Local-energy lower bounds in the M = 0⁻ sector of charges −2, −1, +2 with masses 1, 4, 2 in a plane

Particles 1, 2 and 3 have charges −2, −1, +2 and masses 1, 4, 2, and move in a continuous plane, with 1/r potentials. With ħ = 1,
H = p₁²/2 + p₂²/8 + p₃²/4 − 4/r₁ − 2/r₂ + 2/r₁₂,
where r₁ and r₂ are measured from particle 3 and p₃ = −p₁ − p₂.
The M = 0⁻ sector has angular momentum 0 and odd parity under reflection. It has no s orbitals, so its continuum starts at E∞ = −2.37037037…, the 2p energy of the pair (1, 3), whose reduced mass is 2/3. Bound the bottom E₁ of its spectrum from below without knowing any higher level, with gaps relative to |E∞|.

Bounds are rounded outwards (lower ones down, upper ones up). Gaps come from the printed numbers, as does the final percentage, which is rounded up.

Barta's inequality. Every function of the sector is A times a function of r₁, r₂, r₁₂, with A = x₁y₂ − y₁x₂. Take φ = N exp(−S) with N = A, which needn't be normalizable. Writing ψ = φf gives ⟨H⟩ = ∫ |φ|² Σᵢ|∇ᵢf|²/(2mᵢ) + ⟨Hφ/φ⟩, so E₁ is at least the infimum of the local energy Hφ/φ = V + Σᵢ(ΔᵢS − |∇ᵢS|² + 2∇ᵢS·∇ᵢN/N)/(2mᵢ), as the kinetic energy annihilates N. The poles of the potential V cancel if S's slope in each distance is exactly that pair's reduced mass times its attraction, divided by ½ (in a plane) plus the order of N's zero where that pair meets, here (2/3) × 4/1.5, (4/3) × 2/1.5 and −0.8 × 2/1.5. That gives S₀ = (16/9)r₁ + (16/9)r₂ − (16/15)r₁₂ and, with θᵢ the angle at particle i,
Hφ/φ = −64/15 + (256/135) cos θ₁ + (64/135) cos θ₂ − (128/81) cos θ₃.
This is least on a straight line, since a stationary triangle would need all three cosines' coefficients to share a strict sign. With particle 1, 2 or 3 in the middle it is −2944/405, −1792/405 or −128/405, so E₁ ≥ −2944/405. Dropping the repulsion and p₃² gives −64/9, which is better. From above, 126 Hylleraas terms reach only −2.370113, so the bound is E₁ ≤ E∞ ≤ −2.370370.

Cubic corrections. Take S = S₀ + P/(ℓ² + r₁² + r₂²) with ℓ = 1, where the cubic P leaves those slopes unchanged wherever two particles meet. Hφ/φ is concave in P, so the best P solves a convex problem. Its terms were dropped one at a time, always the one least missed on a sample of triangles. The table admits them in the reverse order, and gives the best bound so far:
term added | E₁ ≥ | gap/|E∞|
r₁₂² | −2944/405 | 2.1
r₂(r₁² − r₁₂²) | −5.72 | 1.4
r₁³ | −5.02 | 1.1
[r₁r₂(r₁ + r₂ − r₁₂) + r₁₂(r₁² + r₂²)/2] | −5 | 1.1
r₁(r₂² − r₁₂²) | −4.73 | 1.0
r₁₂³ | −4.36 | 0.84
r₂³ | −3.84 | 0.62
r₁² | −3.56 | 0.50
r₂² | −3.47 | 0.46
r₁₂(r₁² − r₂²) | −3.46 | 0.46
With all the terms, ℓ = 0.6 gives −3.56, ℓ = 3 gives −3.85 and ℓ = 7 gives −5.13.

Certificates. Clearing denominators turns Hφ/φ − E into a polynomial of degree 11, and its Bernstein coefficients are checked to be nonnegative on boxes of size and shape that cover all triangles, however large. With P's coefficients rounded, which can cost a little,
P = 0.54r₁₂² − 0.72r₂(r₁² − r₁₂²) proves E₁ ≥ −5.74;
P = 0.59r₁₂² − 1.3r₁³ − 0.35r₁₂³ − 0.88r₁(r₂² − r₁₂²) − 0.91r₂(r₁² − r₁₂²) + 1.2[r₁r₂(r₁ + r₂ − r₁₂) + r₁₂(r₁² + r₂²)/2] proves E₁ ≥ −4.43;
P = 1.1r₁² + 0.8r₂² + 0.34r₁₂² − 1.5r₁³ − 0.88r₂³ − 0.63r₁₂³ − 1.2r₁(r₂² − r₁₂²) − 1.2r₂(r₁² − r₁₂²) + 1.4[r₁r₂(r₁ + r₂ − r₁₂) + r₁₂(r₁² + r₂²)/2] proves E₁ ≥ −3.53. On a few triangles, the local energy of S₀ compares as follows with that for the last P, whose three parts use the unrounded slopes:
r₁, r₂, r₁₂ | Hφ/φ for S₀ | S's three slopes | V | terms linear in S | quadratic term | Hφ/φ
0.3, 0.6, 0.6 | −3.8 | 2.01, 1.97, −0.317 | −13.33 | 17.40 | −4.74 | −0.67
0.3, 1.5, 1.2 | −7.3 | 1.81, 1.15, 0.217 | −13.0 | 14.4 | −3.7 | −2.3
0.3, 1.5, 1.8 | −0.3 | 2.02, 1.42, 0.0963 | −13.6 | 16.4 | −2.6 | 0.2
0.6, 0.3, 0.3 | −4.4 | 1.63, 1.95, −0.553 | −6.6667 | 9.6436 | −4.5795 | −1.6026
0.6, 0.9, 1.2 | −2.2 | 1.79, 1.73, 0.0750 | −7.2 | 7.8 | −3.3 | −2.7
0.6, 3, 3 | −3.8 | 1.82, 0.819, 0.379 | −6.667 | 7.050 | −3.038 | −2.655
1.2, 1.5, 0.3 | −7.3 | 1.30, 1.41, −0.632 | 2.0 | −0.2 | −3.8 | −2.0
1.5, 0.6, 1.2 | −3.7 | 0.536, 1.92, 0.238 | −4.33 | 4.42 | −2.05 | −1.96

What holds the cubic bound down at ℓ = 1. The dual optimum (uncertified) is a distribution over the triangles where Hφ/φ is least. Each row merges nearby triangles and shows the heaviest:
weight | r₁, r₂, r₁₂
56% | 1.02, 1.22, 1.76
17% | infinitely large, as 1.00 : 1.00 : ≈ 0 (flat)
12% | 0.496, 0.496, ≈ 0 (flat)
7% | infinitely large, as ≈ 0 : 1.00 : 1.00 (flat)
6% | 1.11, ≈ 0, 1.11 (flat)
2% | ≈ 0, 1.46, 1.46 (flat)
< 1% | all others

Higher degrees. Take S = S₀ + P/(ℓ² + r₁² + r₂²)ⁿ, with P of degree 2n + 1 and ℓ from a coarse scan:
n | coefficients | ℓ | E₁ ≥ | gap/|E∞| | seconds
1 | 10 | 1 | −3.46 | 0.46 | 0.6
2 | 40 | 1 | −2.4607 | 0.038 | 5
3 | 98 | 2 | −2.371359 | 4.2e-4 | 50
So −2.371359 ≤ E₁ ≤ −2.370370. That doesn't decide whether particle 2 binds, but any binding is under 0.042% of |E∞|.